Anisotropic three-photon Rabi model with a Kerr term: lowest level of a sector

A doublet (σz = ±1, σ₊ = σ₋† = |↑⟩⟨↓|) couples to an untruncated oscillator a. In units of a's quantum,
H = a†a + 1.5σz + 0.2a†²a² + 0.02(a³σ₊ + a†³σ₋) + 0.3(a†³σ₊ + a³σ₋).
Enclose the lowest energy E among the states that H connects to |0,↓⟩ (no quanta).

Bounds are rounded outwards (lower ones down, upper ones up). Gaps, misses and percentage errors come from the printed numbers.

a³σ₊ annihilates |0,↓⟩, and a†³σ₊ and a†³σ₋ alternately generate |0,↓⟩, |3,↑⟩, |6,↓⟩, |9,↑⟩, |12,↓⟩, …. In this chain d(n) = ⟨n|H|n⟩ and β(n) = ⟨n−1|H|n⟩², counting sites from 0.
|6j,↓⟩: d(2j) = 6j − 1.5 + 0.2(6j)(6j−1) = 7.2j² + 4.8j − 1.5, β(2j) = 0.0004(6j)(6j−1)(6j−2).
|6j+3,↑⟩: d(2j+1) = (6j+3) + 1.5 + 0.2(6j+3)(6j+2) = 7.2j² + 12j + 5.7, β(2j+1) = 0.09(6j+3)(6j+2)(6j+1).
Thus d = −1.5, 5.7, 10.5, 24.9, 36.9, 58.5, 77.7, 106.5, … and β = 0, 0.54, 0.048, 45.36, 0.528, 245.7, 1.9584, 718.2, ….

For any weight q > 0, a link can lower the energy by at most qψ(n)² + (β/q)ψ(n−1)², by a completed square. So H ≥ diag R, with R(n) = d(n) − q(n) − β(n+1)/q(n+1) and q(0) = 0. The weights q(2j) = 0.2(6j)(6j−1) and q(2j+1) = 0.2(6j+3)(6j+2) give
R(2j) = 7.2j² + 4.8j − 1.5 − 0.2(6j)(6j−1) − 0.45(6j+1) = 3.3j − 1.95,
R(2j+1) = 7.2j² + 12j + 5.7 − 0.2(6j+3)(6j+2) − 0.002(6j+4) = 5.988j + 4.492.
So R = −1.95, 4.492, 1.35, 10.48, 4.65, … and E ≥ R(0) = −1.95.

Now keep sites 0 to 3 exact. Beyond site 3, R(n) ≥ R(4) = 4.65 ≥ x = −1.5744, so there the pivots of H − x, eliminated inwards by p(n) = d(n) − x − β(n+1)/p(n+1), are at least q(n). From q(4) = 26.4, rounding down:
p(3): 26.4744 − 0.528/26.4 → 26.4544
p(2): 12.0744 − 45.36/26.4544 → 10.3597
p(1): 7.2744 − 0.048/10.3597 → 7.2697
p(0): 0.0744 − 0.54/7.2697 → 0.0001
All are positive, so E ≥ −1.5744. The state ψ = (10, −1) has Σψ² = 101 and Σdψ² = −150 + 5.7 = −144.3, and the links subtract 2(10√0.54) ≥ 14.696, so ⟨H⟩ ≤ (−144.3 − 14.696)/101 ≤ −1.5742.

The coupling lowers the level by S = d(0) − E ≈ 0.0743. Each row is a separate certificate, whose pivots keep more digits than the worked ones.
last site kept | lower (pivots) | upper (chain cut there) | gap/S | time
1 | −1.574316 | −1.574234 | 0.0011 | 5 ms
2 | −1.574289 | −1.574274 | 2.0e-4 | 4 ms
3 | −1.5742814500 | −1.5742814441 | 7.9e-8 | 5 ms

The bound −1.95 misses by 506% of S, of which 17% is ⟨R⟩ − R(0) and 83% the dropped squares. Uncertified, ⟨a†a⟩ ≈ 0.0304 and ⟨σz⟩ ≈ −0.980.

Second-order perturbation theory about site 0 gives −1.5 − 0.54/7.2 ≈ −1.5750000, which is too low by 0.97% of S. Fourth order adds (0.54/7.2²)(0.54/7.2 − 0.048/12) ≈ 0.0007396, and the sum, −1.5742604, is too high by 0.028% of S. Without the odd links (rotating-wave approximation) the lowest level is the unpaired |0,↓⟩, at −1.5, which is too high by 100% of S.

With the couplings scaled by λ, new round weights, and the miss and S taken from each row's upper bound:
λ | bound from the least R | E | its miss/S
0.25 | −1.53750 | [−1.50469, −1.50468] | 701%
0.5 | −1.6125 | [−1.5188, −1.5187] | 502%
1.5 | −2.850 | [−1.666, −1.665] | 718%
2 | −3.300 | [−1.790, −1.789] | 523%
3 | −17.97 | [−4.10, −4.09] | 536%